Two-mode Rabi model: which of two sectors lies lower

A doublet (σz = ±1, σ₊ = σ₋† = |↑⟩⟨↓|) couples to untruncated oscillators a and b. In units of a's quantum,
H = a†a + 1.25b†b + 0.5σz + 0.6(ab + a†b†)(σ₊ + σ₋).
E₁ is the lowest energy among the states that H connects to |0,0,↓⟩ (no quanta in a, none in b), and E₂ the same for |0,1,↓⟩. Enclose E₂ − E₁.

Bounds are rounded outwards (lower ones down, upper ones up), and pivots are rounded down. Gaps come from the printed numbers.

First sector. abσ₊ annihilates |0,0,↓⟩, and a†b†σ₊ and a†b†σ₋ alternately generate |0,0,↓⟩, |1,1,↑⟩, |2,2,↓⟩, |3,3,↑⟩, |4,4,↓⟩, …. In this chain d(n) = ⟨n|H|n⟩ and β(n) = ⟨n−1|H|n⟩², counting sites from 0.
|2j,2j,↓⟩: d(2j) = 2j + 1.25(2j) − 0.5 = 4.5j − 0.5, β(2j) = 0.36(2j)².
|2j+1,2j+1,↑⟩: d(2j+1) = (2j+1) + 1.25(2j+1) + 0.5 = 4.5j + 2.75, β(2j+1) = 0.36(2j+1)².
Thus d = −0.5, 2.75, 4, 7.25, 8.5, 11.75, 13, 16.25, … and β = 0, 0.36, 1.44, 3.24, 5.76, 9, 12.96, 17.64, ….

Second sector. abσ₊ annihilates |0,1,↓⟩, and a†b†σ₊ and a†b†σ₋ alternately generate |0,1,↓⟩, |1,2,↑⟩, |2,3,↓⟩, |3,4,↑⟩, |4,5,↓⟩, ….
|2j,2j+1,↓⟩: d(2j) = 2j + 1.25(2j+1) − 0.5 = 4.5j + 0.75, β(2j) = 0.36(2j+1)(2j).
|2j+1,2j+2,↑⟩: d(2j+1) = (2j+1) + 1.25(2j+2) + 0.5 = 4.5j + 4, β(2j+1) = 0.36(2j+2)(2j+1).
Thus d = 0.75, 4, 5.25, 8.5, 9.75, 13, 14.25, 17.5, … and β = 0, 0.72, 2.16, 4.32, 7.2, 10.8, 15.12, 20.16, ….

In the first sector, ψ = (20, −4, 1) has Σψ² = 417 and Σdψ² = −200 + 44 + 4 = −152, and the links subtract 2(80√0.36 + 4√1.44) ≥ 105.6, so ⟨H⟩ ≤ (−152 − 105.6)/417 ≤ −0.617. For any weight q > 0, a link can lower the energy by at most qψ(n)² + (β/q)ψ(n−1)², by a completed square. So H ≥ diag R, with R(n) = d(n) − q(n) − β(n+1)/q(n+1) and q(0) = 0. In the second sector, q(2j) = 1.6(2j+1) and q(2j+1) = 1.6(2j+2) give, for n ≥ 1,
R(2j) = 4.5j + 0.75 − 1.6(2j+1) − 0.225(2j+1) = 0.85j − 1.075,
R(2j+1) = 4.5j + 4 − 1.6(2j+2) − 0.225(2j+2) = 0.85j + 0.35.
Beyond site 3, R(n) ≥ R(4) = 0.625 ≥ x = 0.506, so there the pivots of H − x, eliminated inwards by p(n) = d(n) − x − β(n+1)/p(n+1), are at least q(n). From q(4) = 8, rounding down:
p(3): 7.994 − 7.2/8 → 7.094
p(2): 4.744 − 4.32/7.094 → 4.135
p(1): 3.494 − 2.16/4.135 → 2.971
p(0): 0.244 − 0.72/2.971 → 0.001
All are positive, so E₂ ≥ 0.506 > −0.617 ≥ E₁.

Conversely, for E₂, ψ = (50, −14, 5, −1) has Σψ² = 2722 and Σdψ² = 1875 + 784 + 131.25 + 8.5 = 2798.75, and the links subtract 2(700√0.72 + 70√2.16 + 5√4.32) ≥ 1414.4, so ⟨H⟩ ≤ (2798.75 − 1414.4)/2722 ≤ 0.509. For E₁, q(2j) = 2(2j) and q(2j+1) = 2(2j+1) give
R(2j) = 4.5j − 0.5 − 2(2j) − 0.18(2j+1) = 0.14j − 0.68,
R(2j+1) = 4.5j + 2.75 − 2(2j+1) − 0.18(2j+2) = 0.14j + 0.39.
Beyond site 3, R(n) ≥ R(4) = −0.4 ≥ x = −0.621, and from q(4) = 8:
p(3): 7.871 − 5.76/8 → 7.151
p(2): 4.621 − 3.24/7.151 → 4.167
p(1): 3.371 − 1.44/4.167 → 3.025
p(0): 0.121 − 0.36/3.025 → 0.001
Hence 1.123 ≤ E₂ − E₁ ≤ 0.509 + 0.621 = 1.13.

With more digits, and the two gaps' sum relative to the splitting of about 1.13:
last site kept | E₁ | E₂ | both gaps/splitting | decided | time
1 | [−0.620, −0.607] | [−0.23, 0.55] | 0.70 | yes | 7 ms
2 | [−0.6194, −0.6178] | [0.5069, 0.5125] | 0.0064 | yes | 6 ms
3 | [−0.61908, −0.61894] | [0.50756, 0.50820] | 6.9e-4 | yes | 7 ms
4 | [−0.619068, −0.619053] | [0.507574, 0.507661] | 9.0e-5 | yes | 6 ms
So 1.12662 ≤ E₂ − E₁ ≤ 1.12673 from the last row, against 1.25 without the coupling. The last row's upper states have ⟨a†a⟩ ≈ 0.0446, ⟨b†b⟩ ≈ 0.0446 and ⟨σz⟩ ≈ −0.924, against ⟨a†a⟩ ≈ 0.0960, ⟨b†b⟩ ≈ 1.10 and ⟨σz⟩ ≈ −0.849 (uncertified).

With the couplings scaled by λ:
λ | E₂ − E₁
0.25 | [1.24, 1.25]
0.5 | [1.22, 1.23]
0.75 | [1.18, 1.19]
1 | [1.12, 1.13]
1.25 | [1.04, 1.05]
1.5 | [0.912, 0.913]